Rydberg blockade on a king's graph with vacancies (16 atoms), at detuning Δ = 0

16 atoms sit on a square grid of spacing 1 (dots are empty):
  1  2  3  4  5
  6  7  8  .  .
  9 10 11 12  .
 13 14 15  . 16
A radius of 1.6 blockades 36 pairs. No such pair may be doubly excited. In units of half the Rabi frequency, H = −Σ σˣᵢ − Δk on the allowed configurations, where k counts excited atoms and Δ = 0. Bound the lowest energy E₀.

Bounds, including those on Hψ/ψ, ⟨k⟩ and the cliques' levels, are rounded outwards (lower ones down, upper ones up). Widths come from the printed bounds.

Keeping the blockade only inside the cliques {1,2,6,7}, {3,4,8}, {5}, {9,10,13,14}, {11,12,15}, {16} enlarges the space, which can only lower the energy. Each clique is then a superatom whose drive grows as √size, with lowest level −√4 = −2, −√3 > −1.733 and −√1 = −1, so E₀ ≥ −2×2 − 2×1.733 − 2×1 = −9.466.

Off-diagonal elements are ≤ 0, so E₀ ≥ min Hψ/ψ for any ψ > 0 (Barta). The N(k) configurations with k excitations leave at most F(k) atoms free to be excited. Take ψ = 0.58ᵏ. Then Hψ/ψ (last column) is lowest for an excited set that leaves the most free:
k | N | such a set | its free atoms | F | −k/0.58 − 0.58F ≥
0 | 1 | {} | {1…16} | 16 | −9.28
1 | 16 | {5} | {1,2,3,6…16} | 14 | −9.85
2 | 84 | {5,16} | {1,2,3,6…11,13,14,15} | 12 | −10.41
3 | 188 | {1,3,5} | {9…16} | 8 | −9.82
4 | 184 | {1,3,5,16} | {9,10,11,13,14,15} | 6 | −10.38
5 | 69 | {1,3,5,9,16} | {11,15} | 2 | −9.79
6 | 9 | {1,3,5,9,11,16} | {} | 0 | −10.35
So this ψ gives E₀ ≥ −10.41. From above, ψ = 0.55ᵏ weights the rows by N×0.3025ᵏ ≈ 1, 4.84, 7.69, 5.20, 1.54, 0.175, 0.00690. The unrounded weights give ⟨k⟩ ≥ 2.097, so E₀ ≤ −(2/0.55)⟨k⟩ ≤ −7.62.

Now let ψ be any function of k. Barta gives E₀ ≥ −10.08 if every ratio r(k) = ψ(k+1)/ψ(k) has F(k)r(k) ≤ 10.08 − k/r(k−1). Rounding each down:
  r(0) = 10.08/16 → 0.63
  r(1) = (10.08 − 1/0.63)/14 → 0.60662
  r(2) = (10.08 − 2/0.60662)/12 → 0.56525
  r(3) = (10.08 − 3/0.56525)/8 → 0.59657
  r(4) = (10.08 − 4/0.59657)/6 → 0.5625
  r(5) = (10.08 − 5/0.5625)/2 → 0.59555
and finally 10.08 − 6/0.59555 ≈ 0.0053 ≥ 0. This is a tridiagonal eigenproblem with squared off-diagonals (k+1)F(k) = 16, 28, 36, 32, 30, 12. Rayleigh's upper bound replaces F(k) by its mean (k+1)N(k+1)/N(k), giving 16, 2²×84/16 ≈ 21.0, 3²×188/84 ≈ 20.1, 4²×184/188 ≈ 15.7, 5²×69/184 ≈ 9.38, 6²×9/69 ≈ 4.70.

Barta's and Rayleigh's bounds, each optimized separately, with parameters counted after symmetry and widths relative to the 7.9996 that driving provably gains:
  ψ(k), from the two tridiagonal eigenvalues (6 parameters): [−10.0800, −7.6577], 30%
  a factor per excited atom (16 parameters): [−9.0522, −7.9743], 13%
  × a function of k (21 parameters): [−8.6596, −7.9801], 8.5%
  × a factor per free atom (33 parameters, 0.2 s): [−8.1213, −7.9982], 1.5%
  × pair factors at distance 2 in the blockade graph (69 parameters, 0.6 s): [−8.0704, −7.9988], 0.90%
  eigenvector (all 551 configurations): [−7.9997, −7.9996]

Elsewhere ψ(k) gives [−3.59, −3.17] at Δ = −4, [−17.49, −14.40] at Δ = 2 and [−120.61, −120.23] at Δ = 20. For large Δ the ends approach −6Δ − 12/Δ and −6Δ − 4.70/Δ.